Frustrating spins 1/2 on a hexagonal bipyramid

All 8 sites have spin s = 1/2. H = Σ J Sᵢ·Sⱼ over 18 bonds:
J = 2 on 1–7, 1–8, 2–7, 2–8, 3–7, 3–8, 4–7, 4–8, 5–7, 5–8, 6–7, 6–8
J = −1 on 1–2, 3–4, 5–6
J = x on 1–6, 2–3, 4–5
As x rises from 0, bound the first point x* at which the ground state's total spin changes.

Bounds are rounded outwards (lower ones down, upper ones up), and the intercepts and slopes of the states' lines are rounded up. Percentages come from the printed bounds.

Write H = A + xB. For x ≤ 0, Lieb–Mattis applies to the sublattices {1…6} and {7,8}, of spins 6×1/2 = 3 and 2×1/2 = 1, so S = 2. Let E be the lowest energy with S = 2, and F that of the other 4 sectors. Certified diagonalization (<0.1 s) gives, at x = 0:
S | multiplets | energy ≥ | slope ⟨B⟩ ≤
0 | 14 | −4.751 | −0.500
1 | 28 | −6.751 | 0.000
2 | 20 | −8.751 | 0.751
3 | 7 | −2.751 | 0.751
4 | 1 | 5.249 | 0.751

Split B into solvable pieces:
  S₁·S₆ ≥ −(1/2)×(1/2 + 1) = −0.75; likewise S₂·S₃ and S₄·S₅
So B ≥ −3×0.75 = −2.25. By Weyl, F ≥ −6.751 − 2.25x while E's state at x = 0 gives E ≤ −8.749 + 0.751x, so x* ≥ 1.998/3.001 ≥ 0.665.

E and F are concave, so they lie above their chords and below their states' lines ⟨A⟩ + x⟨B⟩. The spin holds while one of E's lines is under F's chords, and has changed once one of F's lines is under E's chords. A coarse scan first finds the spin changed at x = 3, so start there.
x = 3: E ≥ −6.501 with line −8.749 + 0.751x, and F ≥ −8.06 (S = 0) with line −4.366 − 1.231x.
  −8.749 + 0.751x minus F's chord is −1.998 at 0 and 1.564 at 3, so x* ≥ 3×1.998/3.562 ≥ 1.68.
  −4.366 − 1.231x minus E's chord is 4.385 at 0 and −1.558 at 3, so x* ≤ 3×4.385/5.943 ≤ 2.22.
x = 2: E ≥ −7.251 with line −8.749 + 0.751x, and F ≥ −7.073 (S = 1) with line −6.627 − 0.222x.
  [0, 2] is safe: at worst, at 2, −7.247 < −7.073.
  −8.749 + 0.751x minus F's chord is −0.174 at 2 and 1.564 at 3, so x* ≥ 2 + 1×0.174/1.738 ≥ 2.100.
  −6.627 − 0.222x minus E's chord is 0.18 at 2 and −0.792 at 3, so x* ≤ 2 + 1×0.18/0.972 ≤ 2.186.
x = 2.25: E ≥ −7.063 with line −8.749 + 0.751x, and F ≥ −7.141 (S = 0) with line −4.4 − 1.217x.
  −8.749 + 0.751x minus F's chord is −0.174 at 2 and 0.08175 at 2.25, so x* ≥ 2 + 0.25×0.174/0.25575 ≥ 2.170.
  −6.627 − 0.222x minus E's chord is 0.18 at 2 and −0.0635 at 2.25, so x* ≤ 2 + 0.25×0.18/0.2435 ≤ 2.185.
x = 2.18: E ≥ −7.1151 with line −8.7499 + 0.7501x, and F ≥ −7.1133 (S = 1) with line −6.621 − 0.2257x.
  [2, 2.18] is safe: at worst, at 2.18, −7.1146 < −7.1133.
  −8.7499 + 0.7501x minus F's chord is −0.001382 at 2.18 and 0.078825 at 2.25, so x* ≥ 2.18 + 0.07×0.001382/0.080207 ≥ 2.1812.
  −6.621 − 0.2257x minus E's chord is 0.002074 at 2.18 and −0.065825 at 2.25, so x* ≤ 2.18 + 0.07×0.002074/0.067899 ≤ 2.1822.

So 2.1812 ≤ x* ≤ 2.1822. The width is 0.046% of the lower end, and Weyl's bound reached 30% of that end. To first order in x, S = 1 would cross at (−6.751 + 8.751)/(0.751 + 0) ≈ 2.66. Classical spins start to cant near 2.18. Further diagonalization finds a ground state with S = 1 at x = 2.19; S = 0 at x = 3; S = 0 or 1 (tied to rounding) at x = 5 and 10.